Counting the levels of ClH¹⁷⁺ under −12.5 at R = 0.4

An electron in ℝ³ has H = −½Δ − 17/r_A − 1/r_B in atomic units, with A and B fixed 0.4 apart. How many states, not counting spin, lie below E = −12.5?

Intervals for energies are rounded outwards (lower ends down, upper ends up). The percentage comes from the printed numbers.

The united atom, of charge 18, has n < 18/5 there, or 1 + 4 + 9 = 14 states. The classical phase space holds 15.3. None of this is a proof.

With ξ = (r_A+r_B)/0.4, η = (r_B−r_A)/0.4 and axial angular momentum ±m, 2r_Ar_B(H + 12.5) splits into
X = −∂(ξ²−1)∂ + m²/(ξ²−1) + (ξ²−1) − 7.2ξ and Y = −∂(1−η²)∂ + m²/(1−η²) + (1−η²) − 6.4η.
Its positive prefactor keeps the number of negative directions, so each pair of eigenvalues with αᵢ + βⱼ < 0 is one level under −12.5, whose united-atom name has l = j+m and n = i+l+1. On Laguerre and Legendre series X and Y are diagonal plus squares. Dropping all squares gives αᵢ ≥ 2(2i+m+1) − m²/4 − 16.56 and βⱼ ≥ l(l+1) − 6.4. Keeping the squares among the first N and L coefficients raises these floors, and setting the other coefficients to zero gives ceilings. That brackets the number of levels at each m:
N | L | m=0 | m=1 | m=2 | m≥3 | states | time
0 | 0 | 0–19 | 0–11 | 0–5 | 0–2 | 0–55 | 1 ms
2 | 3 | 5–13 | 3–6 | 1 | 0 | 13–27 | 7 ms
3 | 5 | 6–8 | 3 | 1 | 0 | 14–16 | 9 ms
4 | 7 | 6–7 | 3 | 1 | 0 | 14–15 | 10 ms
5 | 9 | 6 | 3 | 1 | 0 | 14 | 10 ms

Here are the eigenvalues, each certified to a unit in its last place, and the last β with which each α has a negative sum. All of them grow with m, so the first empty m ends the list.
m = 0: α = −10.6, −6.0, −0.7, 6.8, …; β = −2.9, 3.2, 7.5, 12.9, …. −10.6 pairs up to 7.5 (1sσ to 3dσ); −6.0 pairs up to 3.2 (2sσ, 3pσ); −0.7 pairs up to −2.9 (3sσ).
m = 1: α = −10.4, −4.5, 2.3, …; β = 1.0, 6.8, 12.9, …. −10.4 pairs up to 6.8 (2pπ, 3dπ); −4.5 pairs up to 1.0 (3pπ).
m = 2: α = −9.8, −2.8, …; β = 5.9, 12.7, …. −9.8 pairs up to 5.9 (3dδ).
m = 3: α = −9.0, …; β = 12.3, …. No sum is negative.
That makes exactly 6 + 2×(3 + 1) = 14 states.

The last level in is 3sσ, in [−17.2, −17.1], and the first out is 4dσ, in [−10.5, −10.4]. Phase space was 9.3% too high.

At R = 0.8, X's last terms become 4(ξ²−1) − 14.4ξ, and Y's 4(1−η²) − 12.8η.
m = 0: α = −14.3, −8.0, 1.4, 13.5, …; β = −7.1, 3.4, 10.8, 15.8, …. −14.3 pairs up to 10.8 (1sσ to 3dσ); −8.0 pairs up to 3.4 (2sσ, 3pσ); 1.4 pairs up to −7.1 (3sσ).
m = 1: α = −12.7, −4.2, 6.7, …; β = −1.0, 8.3, 15.4, …. −12.7 pairs up to 8.3 (2pπ, 3dπ); −4.2 pairs up to −1.0 (3pπ).
m = 2: α = −10.7, −0.5, …; β = 5.6, 14.5, …. −10.7 pairs up to 5.6 (3dδ).
m = 3: α = −8.4, …; β = 13.2, …. No sum is negative.
That makes exactly 6 + 2×(3 + 1) = 14 states.

At R = 1.6, X's last terms become 16(ξ²−1) − 28.8ξ, and Y's 16(1−η²) − 25.6η.
m = 0: α = −23.9, −10.7, 6.6, 27.0, …; β = −15.7, 2.9, 17.8, 26.6, …. −23.9 pairs up to 17.8 (1sσ to 3dσ); −10.7 pairs up to 2.9 (2sσ, 3pσ); 6.6 pairs up to −15.7 (3sσ).
m = 1: α = −18.5, −3.0, 16.0, …; β = −5.5, 11.4, 24.1, …. −18.5 pairs up to 11.4 (2pπ, 3dπ); −3.0 pairs up to −5.5 (3pπ).
m = 2: α = −12.9, 4.7, …; β = 4.9, 20.3, …. −12.9 pairs up to 4.9 (3dδ).
m = 3: α = −7.0, …; β = 15.7, …. No sum is negative.
That makes exactly 6 + 2×(3 + 1) = 14 states.